# Completing a square for each off-diagonal term: 5 electrons in 4 orbitals of BeF at 1.60 Å

BeF, with its nuclei 1.60 Å apart along z. We keep 5 electrons in 4 localized ROHF/cc-pVDZ orbitals of the doublet, and freeze the other 8. Filled in the mean field: 1 = px(F), 2 = py(F). Half filled: 3 = sp(Be). Empty: 4 = px(Be). Only the repulsion integrals that round to at least 20 millihartree in size are kept, and the mean field of the others is included in h.

H = Σ h_pq E_pq + ½ Σ (pq|rs) (E_pq E_rs − δ_qr E_ps), where E_pq = a†_p↑ a_q↑ + a†_p↓ a_q↓. It is defined by these rounded integrals, in units of 5 millihartree, with h_pq = h_qp and (pq|rs) = (qp|rs) = (rs|pq). Any others are zero.
h11 = −624, h22 = −624, h33 = −254, h44 = −269, h14 = 67
(11|11) = 168, (11|22) = 152, (11|33) = 45, (11|44) = 60, (22|22) = 168, (22|33) = 45, (22|44) = 58, (33|33) = 82, (33|44) = 68, (44|44) = 73
(12|12) = 8, (14|14) = 7, (34|34) = 12
(11|14) = −24, (22|14) = −21

Proved bounds are rounded outwards, the gaps between them come from the printed numbers, and a number after “at most” is rounded up. Means, estimates and other approximate numbers below are rounded one at a time, so a list of them can miss its exact total in the last digit, and one that shows as zero may just be small. The bounds and gains that are used to compare choices come from unrounded coefficients, so a proof with rounded ones can differ from them. Choices that are combined are tuned again together, so their gains do not simply add.

The aim is to bound the lowest energy E with three up and two down electrons from below, by using the Cauchy–Schwarz inequality to trade every term that moves electrons for terms that only count them.

## A trial state

H is small enough to diagonalize numerically, so we use the ground state and its energy to choose a short trial state, allowing up to nine configurations and 30 determinants in all. For an upper bound, mix these configurations, where |22↑0⟩ means a†_1↑ a†_1↓ a†_2↑ a†_2↓ a†_3↑ acting on the vacuum, and so on:
φ1 = |22↑0⟩
φ2 = |02↑2⟩
The determinant |22↑0⟩ has the energy −2·624 − 2·624 − 254 + 168 + 168 + 4·152 + 2·45 + 2·45 − 2·8 = −1642. By the Slater–Condon rules, the lower triangle of ⟨φi|H + 1642|φj⟩ is
φ1: 0
φ2: 7, 289
Take ψ = 50 φ1 − φ2. Then ⟨ψ|H + 1642|ψ⟩ = −411 and ⟨ψ|ψ⟩ = 2501, so E ≤ −1642 − 411/2501 ≤ −1642.16.

## The terms to pay for

Write a1 = a_1↑ and b1 = a_1↓, x1 = a1†a1 and y1 = b1†b1 for their occupations, x1′ = 1 − x1, and so on. Let D be the part of H that is diagonal in these occupations. Measured from −1642, D has the values
|22↑0⟩ 0, |220↑⟩ 34, |2↓↑↑⟩ 73, |2↑20⟩ 78, |↑220⟩ 78, |↓2↑↑⟩ 78, |↑2↓↑⟩ 83, |2↑↓↑⟩ 85, |2↑↑↓⟩ 85, |↑2↑↓⟩ 90, |2↑02⟩ 111, |↑202⟩ 114, |↑↑↓2⟩ 262, |↑↑2↓⟩ 265, |↑↓2↑⟩ 266, |↓↑↑2⟩ 270, |↑↓↑2⟩ 270, |↓↑2↑⟩ 273, |20↑2⟩ 283, |202↑⟩ 284, |022↑⟩ 287, |02↑2⟩ 289, |↑022⟩ 578, |0↑22⟩ 581

The amplitude of a single hop can depend on the other occupations. Wherever the hop can act, we can rewrite it by using x + x′ = 1 and the fixed numbers of electrons: the x′ add up to 1 and the y add up to 2. We choose the form whose pieces will be cheapest, which usually means factors that are rarely 1 in ψ:
a4†a1: 67 − 24 y1 − 21 x2 − 21 y2 becomes 25 y1′ + y1 + 21 y2′
b4†b1: 67 − 24 x1 − 21 x2 − 21 y2 becomes 25 x1′ + 22 x2′ + 21 y2′ + x3′ + x4′

The rest of H is then Σ t (X + X†), with these terms.

| term | X | t | 2t ⟨X⟩ in ψ |
| --- | --- | --- | --- |
| 1 | a1†b2†b1a2 | 8 | 0.00 |
| 2 | a1†b4†b1a4 | 7 | 0.00 |
| 3 | a2†b2†b1a1 | 8 | 0.00 |
| 4 | a3†b4†b3a4 | 12 | 0.00 |
| 5 | a4†b4†b1a1 | 7 | −0.28 |
| 6 | a4†b4†b3a3 | 12 | 0.00 |
| 7 | y1a4†a1 | 1 | 0.00 |
| 8 | y1′a4†a1 | 25 | 0.00 |
| 9 | y2′a4†a1 | 21 | 0.00 |
| 10 | x1′b4†b1 | 25 | 0.00 |
| 11 | x2′b4†b1 | 22 | 0.00 |
| 12 | y2′b4†b1 | 21 | 0.00 |
| 13 | x3′b4†b1 | 1 | 0.00 |
| 14 | x4′b4†b1 | 1 | 0.00 |

## Choosing how to factor each term

If X = ±A†B, and α and β are positive with αβ ≥ t², then
α A†A + β B†B + t (X + X†) = (αA ± tB)†(αA ± tB)/α + (β − t²/α) B†B ≥ 0.
So the term can be traded for −α A†A − β B†B, which is diagonal. In a state where these two have the means p and q, the best ratio is α/β = q/p, and the trade costs 2|t| √(pq). We want the factoring with the smallest pq, among those with at most two fermion operators in each factor. To estimate p and q, use ψ, adding 0.001 to the probability of every determinant, without normalizing again, so that none is free.

Term 4, a3†b4†b3a4:
(b4a3)†(b3a4): ⟨x3y4⟩ ≈ 0.009 and ⟨x4y3⟩ ≈ 0.009, which costs about 0.22
−(b3†a3)†(b4†a4): ⟨x3y3′⟩ ≈ 1.009 and ⟨x4y4′⟩ ≈ 0.009, which costs about 2.29
(a4†a3)†(b4†b3): ⟨x3x4′⟩ ≈ 1.006 and ⟨y3y4′⟩ ≈ 0.008, which costs about 2.15
(b3†b4)†(a3†a4): ⟨y3′y4⟩ ≈ 0.008 and ⟨x3′x4⟩ ≈ 0.006, which costs about 0.17
−(a4†b4)†(a3†b3): ⟨x4′y4⟩ ≈ 0.003 and ⟨x3′y3⟩ ≈ 0.003, which costs about 0.07
(a4†b3†)†(a3†b4†): ⟨x4′y3′⟩ ≈ 1.003 and ⟨x3′y4′⟩ ≈ 0.003, which costs about 1.32
Take −(a4†b4)†(a3†b3).

Term 5, a4†b4†b1a1:
(b4a4)†(b1a1): ⟨x4y4⟩ ≈ 0.0094 and ⟨x1y1⟩ ≈ 1.0086, which costs about 1.36
−(b1†a4)†(b4†a1): ⟨x4y1′⟩ ≈ 0.0094 and ⟨x1y4′⟩ ≈ 1.0086, which costs about 1.36
(a1†a4)†(b4†b1): ⟨x1′x4⟩ ≈ 0.0064 and ⟨y1y4′⟩ ≈ 1.0076, which costs about 1.12
(b1†b4)†(a4†a1): ⟨y1′y4⟩ ≈ 0.0084 and ⟨x1x4′⟩ ≈ 1.0056, which costs about 1.29
−(a1†b4)†(a4†b1): ⟨x1′y4⟩ ≈ 0.0034 and ⟨x4′y1⟩ ≈ 1.0026, which costs about 0.82
(a1†b1†)†(a4†b4†): ⟨x1′y1′⟩ ≈ 0.0034 and ⟨x4′y4′⟩ ≈ 1.0026, which costs about 0.82
Take −(a1†b4)†(a4†b1).

Term 8, y1′a4†a1:
(b1†a4)†(b1†a1): ⟨x4y1′⟩ ≈ 0.0094 and ⟨x1y1′⟩ ≈ 0.0090, which costs about 0.46
−(a1†b1†)†(a4†b1†): ⟨x1′y1′⟩ ≈ 0.0034 and ⟨x4′y1′⟩ ≈ 0.0030, which costs about 0.16
(y1′)†(a4†a1): ⟨y1′⟩ ≈ 0.0124 and ⟨x1x4′⟩ ≈ 1.0056, which costs about 5.58
(a1†a4)†(y1′): ⟨x1′x4⟩ ≈ 0.0064 and ⟨y1′⟩ ≈ 0.0124, which costs about 0.45
Take −(a1†b1†)†(a4†b1†).

Term 12, y2′b4†b1:
(b2†b4)†(b2†b1): ⟨y2′y4⟩ ≈ 0.008 and ⟨y1y2′⟩ ≈ 0.008, which costs about 0.34
(b1†b2†)†(b2†b4†): ⟨y1′y2′⟩ ≈ 0.004 and ⟨y2′y4′⟩ ≈ 0.004, which costs about 0.17
(y2′)†(b4†b1): ⟨y2′⟩ ≈ 0.012 and ⟨y1y4′⟩ ≈ 1.008, which costs about 4.62
(b1†b4)†(y2′): ⟨y1′y4⟩ ≈ 0.0084 and ⟨y2′⟩ ≈ 0.0120, which costs about 0.42
Take (b1†b2†)†(b2†b4†).

## Balancing the squares

Factor the other terms by the same rule. The bound will be the lowest value of what is left of D, so no determinant may be lowered too far. Each proof is tuned with a small margin for rounding and a slight preference for small α and β, which can lower its bound a little. With the ratios that suit ψ, |22↑0⟩ would be left at about −0.5. Shifting the ratios numerically, to make the lowest value as high as possible, gives these.

| term | t | X | α A†A | β B†B | slack in ψ |
| --- | --- | --- | --- | --- | --- |
| 1 | 8 | −(a2†b2)†(a1†b1) | 32.1 x2′y2 | 2 x1′y1 | 0.00 |
| 2 | 7 | −(a4†b4)†(a1†b1) | 10.6 x4′y4 | 4.63 x1′y1 | 0.00 |
| 3 | 8 | −(a1†b2)†(a2†b1) | 8 x1′y2 | 8 x2′y1 | 0.00 |
| 4 | 12 | −(a4†b4)†(a3†b3) | 4.55 x4′y4 | 31.7 x3′y3 | 0.00 |
| 5 | 7 | −(a1†b4)†(a4†b1) | 174 x1′y4 | 0.29 x4′y1 | 0.08 |
| 6 | 12 | −(a3†b4)†(a4†b3) | 12 x3′y4 | 12 x4′y3 | 0.00 |
| 7 | 1 | −(a1†b1)†(a4†b1) | 24 x1′y1 | 0.05 x4′y1 | 0.05 |
| 8 | 25 | −(a1†b1†)†(a4†b1†) | 25 x1′y1′ | 25 x4′y1′ | 0.01 |
| 9 | 21 | −(a1†b2†)†(a4†b2†) | 13.87 x1′y2′ | 31.8 x4′y2′ | 0.00 |
| 10 | 25 | (a1†b4)†(a1†b1) | 25 x1′y4 | 25 x1′y1 | 0.01 |
| 11 | 22 | (a2†b4)†(a2†b1) | 22 x2′y4 | 22 x2′y1 | 0.00 |
| 12 | 21 | (b1†b2†)†(b2†b4†) | 21 y1′y2′ | 21 y2′y4′ | 0.00 |
| 13 | 1 | (a3†b4)†(a3†b1) | x3′y4 | x3′y1 | 0.00 |
| 14 | 1 | (a4†b4)†(a4†b1) | 37 x4′y4 | 0.03 x4′y1 | 0.03 |

What is left of D is
|22↑0⟩ −0.37, |220↑⟩ 33, |2↓↑↑⟩ 10.9, |2↑20⟩ 12.83, |↑220⟩ 41, |↓2↑↑⟩ 14.37, |↑2↓↑⟩ 51.3, |2↑↓↑⟩ 31.3, |2↑↑↓⟩ 0.68, |↑2↑↓⟩ 12.85, |2↑02⟩ 97, |↑202⟩ 101, |↑↑↓2⟩ 196.3, |↑↑2↓⟩ 123.05, |↑↓2↑⟩ 233.9, |↓↑↑2⟩ 1.5, |↑↓↑2⟩ 215.9, |↓↑2↑⟩ 182.5, |20↑2⟩ 231, |202↑⟩ 233, |022↑⟩ 254, |02↑2⟩ 57, |↑022⟩ 535, |0↑22⟩ 322.13
Its lowest value gives E ≥ −1642 − 0.37 = −1642.37. That is at most 0.21 below the upper bound. The slacks in the table account for 0.18, and determinants that are left above the lowest for 0.02. Rounding accounts for the remaining 0.01.

## Looking for better squares

No ratios can do much better with these squares, because they can't rule out a mixture of determinants with about these probabilities, in which the terms lower the energy by as much as the squares allow:
|22↑0⟩ 0.998, |2↓↑↑⟩ 0.000021, |↓2↑↑⟩ 0.0000026, |2↑↓↑⟩ 0.000013, |2↑↑↓⟩ 0.00064, |↓↑↑2⟩ 0.0016
These are rounded, and any under 0.000001 are left out, so they may not add up to exactly 1.

A new square can help only if it rules that mixture out.
- Another factoring can help only if its pq is smaller for the mixture.
- Putting 1 = a†a + aa† between A† and B, for any spin orbital, gives factors with one more fermion operator, which lower fewer determinants.
- A square of two products lets its term lower the energy, whatever its sign in ψ. If the term doesn't really lower the energy, add a third product that cancels the other two on ψ. Its cross terms change other terms' coefficients.

For each term, we scan all the other factorings, and all the ways to insert 1 just once in its present factoring, to find which cost least for the mixture. We also scan the terms' factors for a third product that cancels well. The candidates are the most promising few of each kind, judged by their costs and by the terms' signs in ψ.

With the best unrounded ratios, the squares so far give about −1642.34. Here are the candidates that the scan picks, with costs from the unrounded probabilities, and each with the rise from that when all the ratios are balanced again (computed, not proved).
1. Factor some of term 5 as (a1†b1†)†(a4†b4†). Its cost for the mixture goes from 0.55 to 0.00. Rise: 0.10.
2. Insert y1 + y1′ in term 5, for −(a1†b1†b4)†(y1a4†). Its cost for the mixture goes from 0.55 to 0.00. Rise: 0.10.
3. Insert y2 + y2′ in term 7, for −(a1†b2b1)†(a4†b2b1) − (a1†b2†b1)†(a4†b2†b1). Its cost for the mixture goes from 0.08 to 0.01. Rise: 0.05.
4. Square a1†b1† − a4†b1† + 0.02 a4†b4† for term 8. That term's full cost for the mixture is 0.00, and it contributes 0.00 in ψ. Rise: 0.09.
5. Factor some of term 10 as −(a1†b1†)†(a1†b4†). Its cost for the mixture goes from 0.08 to 0.00. Rise: 0.06.
6. Insert y1 + y1′ in term 10, for (a1†b1†b4)†(y1a1†). Its cost for the mixture goes from 0.08 to 0.00. Rise: 0.05.
7. Square a1†b4 + a1†b1 − 0.02 a4†b1 for term 10. That term's full cost for the mixture is 0.08, and it contributes 0.00 in ψ. Rise: 0.06.
We add them in turn, largest rise first, and keep up to four that each gain more than 0.03 plus 6% of the gap to the upper bound, both alone and on top of those already kept. If together they close less than 15% of that gap, we keep none.
Take candidate 1, for a bound of about −1642.24.

What can't be ruled out now is a mixture of determinants with about these probabilities, in which the terms lower the energy by as much as the squares allow:
|22↑0⟩ 0.998, |2↓↑↑⟩ 0.000049, |↓2↑↑⟩ 0.00062, |2↑↓↑⟩ 0.0000095, |↑2↑↓⟩ 0.00045, |02↑2⟩ 0.00080
These are rounded, and any under 0.000001 are left out, so they may not add up to exactly 1.

With the best unrounded ratios, the squares so far give about −1642.24. Here are the candidates that the scan picks, with costs from the unrounded probabilities, and each with the rise from that when all the ratios are balanced again (computed, not proved).
1. Factor some of term 1 as (a2†b1†)†(a1†b2†). Its cost for the mixture goes from 0.00 to 0.00. Rise: 0.00.
2. Insert y1 + y1′ in term 1, for −(a2†b1†b2)†(y1a1†). Its cost for the mixture goes from 0.00 to 0.00. Rise: 0.00.
3. Factor some of term 3 as (a1†b1†)†(a2†b2†). Its cost for the mixture goes from 0.00 to 0.00. Rise: 0.00.
4. Insert y2 + y2′ in term 3, for −(y2a1†)†(a2†b2†b1). Its cost for the mixture goes from 0.00 to 0.00. Rise: 0.00.
5. Insert y2 + y2′ in term 4, for −(a4†b4b2)†(a3†b3b2) − (a4†b2†b4)†(a3†b2†b3). Its cost for the mixture goes from 0.00 to 0.00. Rise: 0.00.
6. Square a1†b1† − a4†b1† + 0.02 a4†b4† for term 8. That term's full cost for the mixture is 0.03, and it contributes 0.00 in ψ. Rise: 0.03.
7. Square a1†b4 + a1†b1 − 0.02 a4†b1 for term 10. That term's full cost for the mixture is 0.04, and it contributes 0.00 in ψ. Rise: 0.03.
Take candidate 7, for a bound of about −1642.21.

We allow only two rounds, so we stop here.

## The improved proof

With |A|² = A†A, subtract
25|a1†b4 + a1†b1 − 0.02 a4†b1|², which takes 25 x1′y4 + 25 x1′y1 + 0.01 x4′y1 from D
That leaves t = 6.5 for term 5, t = 0.5 for term 7 and t = 0 for term 10.

| term | t | X | α A†A | β B†B | slack in ψ |
| --- | --- | --- | --- | --- | --- |
| 1 | 8 | −(a2†b2)†(a1†b1) | 11.5 x2′y2 | 5.57 x1′y1 | 0.00 |
| 2 | 7 | −(a4†b4)†(a1†b1) | 4.86 x4′y4 | 10.1 x1′y1 | 0.00 |
| 3 | 8 | −(a1†b2)†(a2†b1) | 2.78 x1′y2 | 23.1 x2′y1 | 0.00 |
| 4 | 12 | −(a4†b4)†(a3†b3) | 5.72 x4′y4 | 25.2 x3′y3 | 0.00 |
| 5 | 1.9 | −(a1†b4)†(a4†b1) | 70 x1′y4 | 0.06 x4′y1 | 0.01 |
| 5 | 4.6 | (a1†b1†)†(a4†b4†) | 170 x1′y1′ | 0.13 x4′y4′ | 0.01 |
| 6 | 12 | −(a3†b4)†(a4†b3) | 12 x3′y4 | 12 x4′y3 | 0.00 |
| 7 | 0.5 | −(a1†b1)†(a4†b1) | 34 x1′y1 | 0.01 x4′y1 | 0.01 |
| 8 | 25 | −(a1†b1†)†(a4†b1†) | 19.6 x1′y1′ | 31.9 x4′y1′ | 0.01 |
| 9 | 21 | −(a1†b2†)†(a4†b2†) | 21 x1′y2′ | 21 x4′y2′ | 0.00 |
| 11 | 22 | (a2†b4)†(a2†b1) | 22 x2′y4 | 22 x2′y1 | 0.00 |
| 12 | 21 | (b1†b2†)†(b2†b4†) | 21 y1′y2′ | 21 y2′y4′ | 0.00 |
| 13 | 1 | (a3†b4)†(a3†b1) | x3′y4 | x3′y1 | 0.00 |
| 14 | 1 | (a4†b4)†(a4†b1) | 47 x4′y4 | 0.03 x4′y1 | 0.03 |

What is left of D is
|22↑0⟩ −0.24, |220↑⟩ 33, |2↓↑↑⟩ 16.4, |2↑20⟩ 23.76, |↑220⟩ 33.97, |↓2↑↑⟩ 0.55, |↑2↓↑⟩ 57.8, |2↑↓↑⟩ 37.8, |2↑↑↓⟩ 6.31, |↑2↑↓⟩ 0.52, |2↑02⟩ 97, |↑202⟩ 101, |↑↑↓2⟩ 202.8, |↑↑2↓⟩ 121.52, |↑↓2↑⟩ 254.5, |↓↑↑2⟩ 79.33, |↑↓↑2⟩ 236.5, |↓↑2↑⟩ 156.33, |20↑2⟩ 215.9, |202↑⟩ 217.9, |022↑⟩ 94.62, |02↑2⟩ 1.62, |↑022⟩ 535, |0↑22⟩ 254.4
Its lowest value gives E ≥ −1642 − 0.24 = −1642.24. That is at most 0.08 below the upper bound. The slacks in the table account for 0.07, the squares of three products for 0.00, and determinants that are left above the lowest for 0.00. Rounding accounts for the remaining 0.01.

## Result

So −1642.24 ≤ E ≤ −1642.16 is proved for this Hamiltonian. The window is 0.08 wide (about 0.40 millihartree), against the 0.16 by which the upper bound lies below the lowest determinant. Diagonalizing in floating point gives E ≈ −1642.17, which isn't part of the proof.

# The same method for 5 electrons in 4 orbitals of OF at 1.45 Å

OF, with its nuclei 1.45 Å apart along z. We keep 5 electrons in 4 localized ROHF/cc-pVTZ orbitals of the doublet, and freeze the other 12. Filled in the mean field: 1 = px(F), 2 = σ(O–F). Half filled: 3 = py(O). Empty: 4 = σ*(O–F). Only the repulsion integrals that round to at least 40 millihartree in size are kept, and the mean field of the others is included in h.

H = Σ h_pq E_pq + ½ Σ (pq|rs) (E_pq E_rs − δ_qr E_ps), where E_pq = a†_p↑ a_q↑ + a†_p↓ a_q↓. It is defined by these rounded integrals, in units of 10 millihartree, with h_pq = h_qp and (pq|rs) = (qp|rs) = (rs|pq). Any others are zero.
h11 = −327, h22 = −357, h33 = −252, h44 = −280, h24 = 36
(11|11) = 92, (11|22) = 67, (11|33) = 35, (11|44) = 59, (22|22) = 78, (22|33) = 55, (22|44) = 71, (33|33) = 83, (33|44) = 62, (44|44) = 71
(12|12) = 4, (24|24) = 24
(11|24) = −23, (22|24) = −7, (33|24) = 18

The aim is to bound the lowest energy E with three up and two down electrons from below, by using the Cauchy–Schwarz inequality to trade every term that moves electrons for terms that only count them.

## A trial state

H is small enough to diagonalize numerically, so we use the ground state and its energy to choose a short trial state, allowing up to nine configurations and 30 determinants in all. For an upper bound, mix these configurations, where |22↑0⟩ means a†_1↑ a†_1↓ a†_2↑ a†_2↓ a†_3↑ acting on the vacuum, and so on:
φ1 = |22↑0⟩
φ2 = |20↑2⟩
The determinant |22↑0⟩ has the energy −2·327 − 2·357 − 252 + 92 + 78 + 4·67 + 2·35 + 2·55 − 2·4 = −1010. By the Slater–Condon rules, the lower triangle of ⟨φi|H + 1010|φj⟩ is
φ1: 0
φ2: 24, 137
Take ψ = 100 φ1 − 17 φ2. Then ⟨ψ|H + 1010|ψ⟩ = −42007 and ⟨ψ|ψ⟩ = 10289, so E ≤ −1010 − 42007/10289 ≤ −1014.08.

## The terms to pay for

Measured from −1010, D has the values
|22↑0⟩ 0, |220↑⟩ 28, |↓2↑↑⟩ 29, |↑2↓↑⟩ 29, |↑2↑↓⟩ 29, |2↑↓↑⟩ 41, |↑202⟩ 42, |↑220⟩ 46, |2↑20⟩ 50, |2↓↑↑⟩ 65, |2↑↑↓⟩ 65, |2↑02⟩ 86, |↑↑↓2⟩ 98, |↓↑2↑⟩ 102, |↓↑↑2⟩ 102, |↑↓↑2⟩ 102, |02↑2⟩ 103, |↑↑2↓⟩ 122, |↑↓2↑⟩ 126, |202↑⟩ 129, |022↑⟩ 135, |20↑2⟩ 137, |↑022⟩ 209, |0↑22⟩ 219

The amplitude of a single hop can depend on the other occupations. Wherever the hop can act, we can rewrite it by using x + x′ = 1 and the fixed numbers of electrons: the x′ add up to 1 and the y add up to 2. We choose the form whose pieces will be cheapest, which usually means factors that are rarely 1 in ψ:
a4†a2: 36 − 23 x1 − 23 y1 − 7 y2 + 18 x3 + 18 y3 becomes 23 y1′ + 8 y2′ + y2 + 18 y3
b4†b2: 36 − 23 x1 − 23 y1 − 7 x2 + 18 x3 + 18 y3 becomes 24 x1′ + 41 y1′ + 8 x2′ − 17 x3′ + x4′

The rest of H is then Σ t (X + X†), with these terms.

| term | X | t | 2t ⟨X⟩ in ψ |
| --- | --- | --- | --- |
| 1 | a1†b2†b1a2 | 4 | 0.00 |
| 2 | a2†b2†b1a1 | 4 | 0.00 |
| 3 | a2†b4†b2a4 | 24 | 0.00 |
| 4 | a4†b4†b2a2 | 24 | −7.93 |
| 5 | y1′a4†a2 | 23 | 0.00 |
| 6 | y2a4†a2 | 1 | 0.00 |
| 7 | y2′a4†a2 | 8 | 0.00 |
| 8 | y3a4†a2 | 18 | 0.00 |
| 9 | x1′b4†b2 | 24 | 0.00 |
| 10 | y1′b4†b2 | 41 | 0.00 |
| 11 | x2′b4†b2 | 8 | 0.00 |
| 12 | x3′b4†b2 | −17 | 0.00 |
| 13 | x4′b4†b2 | 1 | 0.00 |

## Choosing how to factor each term

Term 3, a2†b4†b2a4:
(b4a2)†(b2a4): ⟨x2y4⟩ ≈ 0.009 and ⟨x4y2⟩ ≈ 0.009, which costs about 0.43
−(b2†a2)†(b4†a4): ⟨x2y2′⟩ ≈ 0.009 and ⟨x4y4′⟩ ≈ 0.009, which costs about 0.43
(a4†a2)†(b4†b2): ⟨x2x4′⟩ ≈ 0.978 and ⟨y2y4′⟩ ≈ 0.980, which costs about 46.99
(b2†b4)†(a2†a4): ⟨y2′y4⟩ ≈ 0.036 and ⟨x2′x4⟩ ≈ 0.034, which costs about 1.68
−(a4†b4)†(a2†b2): ⟨x4′y4⟩ ≈ 0.003 and ⟨x2′y2⟩ ≈ 0.003, which costs about 0.14
(a4†b2†)†(a2†b4†): ⟨x4′y2′⟩ ≈ 0.003 and ⟨x2′y4′⟩ ≈ 0.003, which costs about 0.14
Take −(a4†b4)†(a2†b2).

Term 4, a4†b4†b2a2:
(b4a4)†(b2a2): ⟨x4y4⟩ ≈ 0.0371 and ⟨x2y2⟩ ≈ 0.9809, which costs about 9.16
−(b2†a4)†(b4†a2): ⟨x4y2′⟩ ≈ 0.0371 and ⟨x2y4′⟩ ≈ 0.9809, which costs about 9.16
(a2†a4)†(b4†b2): ⟨x2′x4⟩ ≈ 0.0341 and ⟨y2y4′⟩ ≈ 0.9799, which costs about 8.77
(b2†b4)†(a4†a2): ⟨y2′y4⟩ ≈ 0.0361 and ⟨x2x4′⟩ ≈ 0.9779, which costs about 9.02
−(a2†b4)†(a4†b2): ⟨x2′y4⟩ ≈ 0.0311 and ⟨x4′y2⟩ ≈ 0.9749, which costs about 8.36
(a2†b2†)†(a4†b4†): ⟨x2′y2′⟩ ≈ 0.0311 and ⟨x4′y4′⟩ ≈ 0.9749, which costs about 8.36
Take −(a2†b4)†(a4†b2).

Term 7, y2′a4†a2:
(b2†a4)†(b2†a2): ⟨x4y2′⟩ ≈ 0.037 and ⟨x2y2′⟩ ≈ 0.009, which costs about 0.29
−(a2†b2†)†(a4†b2†): ⟨x2′y2′⟩ ≈ 0.031 and ⟨x4′y2′⟩ ≈ 0.003, which costs about 0.15
(y2′)†(a4†a2): ⟨y2′⟩ ≈ 0.0401 and ⟨x2x4′⟩ ≈ 0.9779, which costs about 3.17
(a2†a4)†(y2′): ⟨x2′x4⟩ ≈ 0.034 and ⟨y2′⟩ ≈ 0.040, which costs about 0.59
Take −(a2†b2†)†(a4†b2†).

Term 10, y1′b4†b2:
(b1†b4)†(b1†b2): ⟨y1′y4⟩ ≈ 0.008 and ⟨y1′y2⟩ ≈ 0.008, which costs about 0.66
−(b1†b2†)†(b1†b4†): ⟨y1′y2′⟩ ≈ 0.004 and ⟨y1′y4′⟩ ≈ 0.004, which costs about 0.33
(y1′)†(b4†b2): ⟨y1′⟩ ≈ 0.012 and ⟨y2y4′⟩ ≈ 0.980, which costs about 8.89
(b2†b4)†(y1′): ⟨y2′y4⟩ ≈ 0.0361 and ⟨y1′⟩ ≈ 0.0120, which costs about 1.71
Take −(b1†b2†)†(b1†b4†).

## Balancing the squares

Factor the other terms by the same rule. With the ratios that suit ψ, |↑↓↑2⟩ would be left at about −129.7. Shifting the ratios numerically, to make the lowest value as high as possible, gives these.

| term | t | X | α A†A | β B†B | slack in ψ |
| --- | --- | --- | --- | --- | --- |
| 1 | 4 | −(a2†b2)†(a1†b1) | 0.39 x2′y2 | 42 x1′y1 | 0.00 |
| 2 | 4 | −(a1†b2)†(a2†b1) | 0.8 x1′y2 | 20 x2′y1 | 0.56 |
| 3 | 24 | −(a4†b4)†(a2†b2) | 16.18 x4′y4 | 35.6 x2′y2 | 0.00 |
| 4 | 24 | −(a2†b4)†(a4†b2) | 35.6 x2′y4 | 16.18 x4′y2 | 8.79 |
| 5 | 23 | −(a2†b1†)†(a4†b1†) | 34.1 x2′y1′ | 15.52 x4′y1′ | 0.00 |
| 6 | 1 | −(a2†b2)†(a4†b2) | 1.4 x2′y2 | 0.72 x4′y2 | 0.70 |
| 7 | 8 | −(a2†b2†)†(a4†b2†) | 8 x2′y2′ | 8 x4′y2′ | 0.22 |
| 8 | 18 | −(a2†b3)†(a4†b3) | 31.1 x2′y3 | 10.42 x4′y3 | 0.00 |
| 9 | 24 | (a1†b4)†(a1†b2) | 80.7 x1′y4 | 7.14 x1′y2 | 0.00 |
| 10 | 41 | −(b1†b2†)†(b1†b4†) | 70.9 y1′y2′ | 23.71 y1′y4′ | 0.00 |
| 11 | 8 | (a2†b4)†(a2†b2) | 8 x2′y4 | 8 x2′y2 | 0.22 |
| 12 | −17 | (a3†b4)†(a3†b2) | 17 x3′y4 | 17 x3′y2 | 0.00 |
| 13 | 1 | (a4†b4)†(a4†b2) | x4′y4 | x4′y2 | 0.97 |

What is left of D is
|22↑0⟩ −17.9, |220↑⟩ 11, |↓2↑↑⟩ −20.94, |↑2↓↑⟩ −11.71, |↑2↑↓⟩ −21.6, |2↑↓↑⟩ 41, |↑202⟩ 8, |↑220⟩ −21.55, |2↑20⟩ 31.58, |2↓↑↑⟩ −0.39, |2↑↑↓⟩ 39.82, |2↑02⟩ 69, |↑↑↓2⟩ 10.1, |↓↑2↑⟩ 60, |↓↑↑2⟩ −20.7, |↑↓↑2⟩ −21.09, |02↑2⟩ 14.36, |↑↑2↓⟩ −0.02, |↑↓2↑⟩ −8.3, |202↑⟩ 69.9, |022↑⟩ 103.35, |20↑2⟩ 65.4, |↑022⟩ 21.3, |0↑22⟩ 67.4
Its lowest value gives E ≥ −1010 − 21.6 = −1031.6. That is at most 17.52 below the upper bound. The slacks in the table account for 11.46, and determinants that are left above the lowest for 6.04. Rounding accounts for the remaining 0.02.

## Looking for better squares

No ratios can do much better with these squares, because they can't rule out a mixture of determinants with about these probabilities, in which the terms lower the energy by as much as the squares allow:
|↓2↑↑⟩ 0.0025, |↑2↑↓⟩ 0.687, |2↓↑↑⟩ 0.000024, |↓↑↑2⟩ 0.00022, |↑↓↑2⟩ 0.311
These are rounded, and any under 0.000001 are left out, so they may not add up to exactly 1.

With the best unrounded ratios, the squares so far give about −1031.43. Here are the candidates that the scan picks, with costs from the unrounded probabilities, and each with the rise from that when all the ratios are balanced again (computed, not proved).
1. Factor some of term 3 as (a4†b2†)†(a2†b4†). Its cost for the mixture goes from 22.17 to 0.00. Rise: 10.89.
2. Insert y2 + y2′ in term 3, for −(a4†b2†b4)†(y2a2†). Its cost for the mixture goes from 22.17 to 0.00. Rise: 8.28.
3. Factor some of term 4 as (a2†b2†)†(a4†b4†). Its cost for the mixture goes from 22.17 to 0.00. Rise: 11.32.
4. Insert y2 + y2′ in term 4, for −(a2†b2†b4)†(y2a4†). Its cost for the mixture goes from 22.17 to 0.00. Rise: 10.28.
5. Square a2†b2† − a4†b2† + 0.17 a4†b4† for term 7. That term's full cost for the mixture is 0.00, and it contributes 0.00 in ψ. Rise: 2.30.
6. Insert y2 + y2′ in term 11, for (a2†b2†b4)†(y2a2†). Its cost for the mixture goes from 4.97 to 0.00. Rise: 4.21.
7. Square a2†b4 + a2†b2 − 0.17 a4†b2 for term 11. That term's full cost for the mixture is 4.97, and it contributes 0.00 in ψ. Rise: 1.73.
Take candidate 3, for a bound of about −1020.11.

What can't be ruled out now is a mixture of determinants with about these probabilities, in which the terms lower the energy by as much as the squares allow:
|22↑0⟩ 0.229, |↓2↑↑⟩ 0.00100, |↑2↑↓⟩ 0.0097, |↑220⟩ 0.511, |2↓↑↑⟩ 0.000013, |↓↑↑2⟩ 0.000089, |↑↑2↓⟩ 0.067, |↑↓2↑⟩ 0.067, |↑022⟩ 0.115
These are rounded, and any under 0.000001 are left out, so they may not add up to exactly 1.

With the best unrounded ratios, the squares so far give about −1020.11. Here are the candidates that the scan picks, with costs from the unrounded probabilities, and each with the rise from that when all the ratios are balanced again (computed, not proved).
1. Factor some of term 1 as (a2†a1)†(b2†b1). Its cost for the mixture goes from 0.07 to 0.03. Rise: 0.01.
2. Factor some of term 3 as (a4†b2†)†(a2†b4†). Its cost for the mixture goes from 3.45 to 3.23. Rise: 0.01.
3. Insert y3 + y3′ in term 4, for (a2†b2†b3)†(a4†b4†b3) − (a2†b2†b3†)†(a4†b3†b4†). Its cost for the mixture goes from 14.03 to 11.66. Rise: 0.18.
4. Insert y2 + y2′ in term 5, for −(a2†b1†b2)†(a4†b1†b2) − (a2†b1†b2†)†(a4†b1†b2†). Its cost for the mixture goes from 15.08 to 12.66. Rise: 0.94.
5. Square a2†b2† − a4†b2† + 0.17 a4†b4† for term 7. That term's full cost for the mixture is 1.41, and it contributes 0.00 in ψ. Rise: 0.84.
6. Insert x2 + x2′ in term 10, for −(b1†b2†a2)†(b1†b4†a2) − (a2†b1†b2†)†(a2†b1†b4†). Its cost for the mixture goes from 26.63 to 22.40. Rise: 1.11.
7. Square a2†b4 + a2†b2 − 0.17 a4†b2 for term 11. That term's full cost for the mixture is 1.41, and it contributes 0.00 in ψ. Rise: 0.81.
Take candidates 5, 6 and 7, for a bound of about −1017.26. The other large rises overlap with these.

We allow only two rounds, so we stop here.

## The improved proof

With |A|² = A†A, subtract
5.9|a2†b2† − a4†b2† + 0.17 a4†b4†|², which takes 5.9 x2′y2′ + 5.9 x4′y2′ + 0.17051 x4′y4′ from D
5.9|a2†b4 + a2†b2 − 0.17 a4†b2|², which takes 5.9 x2′y4 + 5.9 x2′y2 + 0.17051 x4′y2 from D
That leaves t = 21.994 for term 4, t = −0.003 for term 6, t = 2.1 for term 7, t = 2.1 for term 11 and t = −0.003 for term 13.

| term | t | X | α A†A | β B†B | slack in ψ |
| --- | --- | --- | --- | --- | --- |
| 1 | 4 | −(a2†b2)†(a1†b1) | 0.58 x2′y2 | 28 x1′y1 | 0.00 |
| 2 | 4 | −(a1†b2)†(a2†b1) | 0.8 x1′y2 | 20 x2′y1 | 0.56 |
| 3 | 24 | −(a4†b4)†(a2†b2) | 23.14 x4′y4 | 24.9 x2′y2 | 0.00 |
| 4 | 21.994 | (a2†b2†)†(a4†b4†) | 67.8 x2′y2′ | 7.14 x4′y4′ | 1.58 |
| 5 | 23 | −(a2†b1†)†(a4†b1†) | 40.2 x2′y1′ | 13.16 x4′y1′ | 0.00 |
| 6 | −0.003 | −(a2†b2)†(a4†b2) | 0.003 x2′y2 | 0.01 x4′y2 | 0.01 |
| 7 | 2.1 | −(a2†b2†)†(a4†b2†) | 3.04 x2′y2′ | 1.46 x4′y2′ | 0.09 |
| 8 | 18 | −(a2†b3)†(a4†b3) | 31.2 x2′y3 | 10.39 x4′y3 | 0.00 |
| 9 | 24 | (a1†b4)†(a1†b2) | 80.7 x1′y4 | 7.14 x1′y2 | 0.00 |
| 10 | 41 | −(b1†b2†a2)†(b1†b4†a2) | 75.1 x2y1′y2′ | 22.39 x2y1′y4′ | 0.00 |
| 10 | 41 | −(a2†b1†b2†)†(a2†b1†b4†) | 58.6 x2′y1′y2′ | 28.69 x2′y1′y4′ | 0.00 |
| 11 | 2.1 | (a2†b4)†(a2†b2) | 3 x2′y4 | 1.47 x2′y2 | 0.08 |
| 12 | −17 | (a3†b4)†(a3†b2) | 20.5 x3′y4 | 14.1 x3′y2 | 0.00 |
| 13 | −0.003 | (a4†b4)†(a4†b2) | 0.003 x4′y4 | 0.01 x4′y2 | 0.01 |

What is left of D is
|22↑0⟩ −7.50102, |220↑⟩ 13.9, |↓2↑↑⟩ −6.94, |↑2↓↑⟩ −7.49, |↑2↑↓⟩ −7.49351, |2↑↓↑⟩ 41, |↑202⟩ 7.4, |↑220⟩ −7.44102, |2↑20⟩ 24.93949, |2↓↑↑⟩ 12.147, |2↑↑↓⟩ 34.497, |2↑02⟩ 65.5, |↑↑↓2⟩ 2.4, |↓↑2↑⟩ 74, |↓↑↑2⟩ −6.7, |↑↓↑2⟩ 20.047, |02↑2⟩ 14.36, |↑↑2↓⟩ −7.153, |↑↓2↑⟩ −6.943, |202↑⟩ 1.06, |022↑⟩ 104.67, |20↑2⟩ 31.36, |↑022⟩ −6.64, |0↑22⟩ 63.2
Its lowest value gives E ≥ −1010 − 7.50102 = −1017.50102. That is at most 3.43 below the upper bound. The slacks in the table account for 2.33, the squares of three products for 0.00, and determinants that are left above the lowest for 1.09. Rounding accounts for the remaining 0.01.

## Result

So, rounding outwards, −1017.51 ≤ E ≤ −1014.08 is proved for this Hamiltonian. The window is 3.43 wide (about 34 millihartree), against the 4.08 by which the upper bound lies below the lowest determinant. Diagonalizing in floating point gives E ≈ −1014.09, which isn't part of the proof.